Free energy of a spin-1/2 Heisenberg cluster on an antiprism over a 6-gon

Quantum spins a, b, c, d, e, f, g, h, i, j, k, l of size 1/2 have H = ΣJ S·S′ = a·b + a·c + a·k + a·l + b·c + b·d + b·l + c·d + c·e + d·e + d·f + e·f + e·g + f·g + f·h + g·h + g·i + h·i + h·j + i·j + i·k + j·k + j·l + k·l. With ħ and Boltzmann's constant 1, bound F = −T ln Z at T = 1.

Bounds are rounded outwards (lower ones down, upper ones up), and the gaps between them come from the printed numbers.

There are 2¹² = 4096 states. With X = S(S + 1) = 3/4, the means mₙ of Hⁿ over them are m₁ = 0, m₂ = ΣJ²XX′/3 = (24×(3/4)²)/3 = 9/2 and, with twelve triangles, m₃ = (2/3)ΣΠ(JX) − ΣJ³XX′/6 = (2/3)(12×27/64) − (27/2)/6 = 9/8. Exact integer traces give the next ones as 855/16, 315/8, 60093/64, 164115/128.

Adding angular momenta, (a·b + a·l + b·l) ≥ −3/4, c·(a + b + d + e) ≥ −3/2, k·(a + i) ≥ −1, b·d ≥ −3/4, (d·e + d·f + e·f) ≥ −3/4, g·(e + i) ≥ −1, (f·g + f·h + g·h) ≥ −3/4, (h·i + h·j + i·j) ≥ −3/4 and (j·k + j·l + k·l) ≥ −3/4, so H ≥ −8. Parallel spins give the ceiling 6.

Z/4096 is the mean over the spectrum of φ(x) = exp(−x), whose derivatives alternate in sign. A Gauss, Radau or Lobatto rule replaces the spectrum by a few weighted nodes with the same first K moments. It fixes none, one or both of those two ends as nodes, and the others are the roots of an orthogonal polynomial. By Hermite's remainder it overestimates Z if it has a node at −8, and otherwise underestimates it.
K = 2: Radau gives (9/137) φ(−8) + (128/137) φ(9/16) ≈ 195.8 + 0.5, so F ≥ −13.598.
   Radau gives (8/9) φ(−3/4) + (1/9) φ(6) ≈ 1.882 + 0.0003, so F ≤ −8.950.
K = 3: Lobatto gives (180/6307) φ(−8) + 0.8985 φ(−27/116) + (123/1687) φ(6) ≈ 85.08 + 1.13 + 0.0002, so F ≥ −12.775.
   Gauss, from the roots of 4x² − x − 18, gives (9/17) φ(−2) + (8/17) φ(9/4) ≈ 3.912 + 0.050, so F ≤ −9.694.
K = 4: Radau, from the roots of 656x² − 788x − 2601, gives 0.0076827 φ(−8) + 0.6247 φ(−1.479) + 0.36765 φ(2.680) ≈ 22.90 + 2.74 + 0.03, so F ≥ −11.564.
   Radau, from the roots of 320x² + 388x − 1089, gives 0.37694 φ(−2.5481) + 0.5956 φ(1.336) + (117/4253) φ(6) ≈ 4.818 + 0.157 + 7×10⁻⁵, so F ≤ −9.922.
K = 5: Lobatto, from the roots of 65148x² + 22658x − 234819, gives 0.0033271 φ(−8) + 0.46875 φ(−2.080) + 0.50751 φ(1.733) + 0.020414 φ(6) ≈ 9.92 + 3.75 + 0.09 + 5×10⁻⁵, so F ≥ −10.940.
   Gauss, from the roots of 936x³ − 596x² − 10966x + 1629, gives 0.21905 φ(−3.1975) + 0.6156 φ(0.1476) + 0.1653 φ(3.687) ≈ 5.360 + 0.531 + 0.004, so F ≤ −10.091.
K = 6: Radau, from the roots of x³ − 1.8211x² − 10.293x + 6.4362, gives 0.0011740 φ(−8) + 0.29748 φ(−2.7577) + 0.57819 φ(0.5843) + 0.12316 φ(3.995) ≈ 3.500 + 4.689 + 0.322 + 0.002, so F ≥ −10.460.
   Radau, from the roots of x³ + 1.48481x² − 9.14341x − 5.47957, gives 0.14348 φ(−3.6013) + 0.5595 φ(−0.5670) + 0.2859 φ(2.683) + 0.01113 φ(6) ≈ 5.258 + 0.986 + 0.020 + 3×10⁻⁵, so F ≤ −10.152.

Twenty traces took 25 s. Gaps are relative to −T ln 4096 − F, which is 1.88 at the last row's midpoint, and some odd K are skipped.
K | F ≥ | F ≤ | gap
6 | −10.460 | −10.152 | 16%
7 | −10.286 | −10.181 | 5.6%
8 | −10.223 | −10.192 | 1.6%
9 | −10.2033 | −10.1953 | 0.43%
10 | −10.1986 | −10.1965 | 0.11%
12 | −10.19698 | −10.19687 | 0.0059%
14 | −10.1968977 | −10.1968934 | 0.00023%
15 | −10.19689485 | −10.19689411 | 3.9×10⁻⁵%
For the lower bound at K = 6, the bond-by-bond floor −18 gives −14.630, and the floor −5.90 from a certified diagonalization gives −10.285.

The susceptibility has χT = tr M²e^(−H/T)/Z, with M = ΣSᶻ. The same rules bound that trace, on the spectrum weighted by M², and it is divided by the opposite bound on Z. The mean of M² over all states is ΣX/3 = 3, that of M²H is (2/9)ΣJXX′ = 3, and higher powers of H give 33/2, 705/16, 1965/8, 60867/64. With K = 12:
T | F ≥ | F ≤ | χT ≥ | χT ≤
4 | −33.818 | −33.817 | 2.341 | 2.342
2 | −17.683 | −17.682 | 1.851 | 1.852
1 | −10.197 | −10.196 | 1.231 | 1.232
1/2 | −7.18 | −7.12 | 0.60 | 0.79
1/4 | −7.14 | −6.01 | 0.002 | no useful bound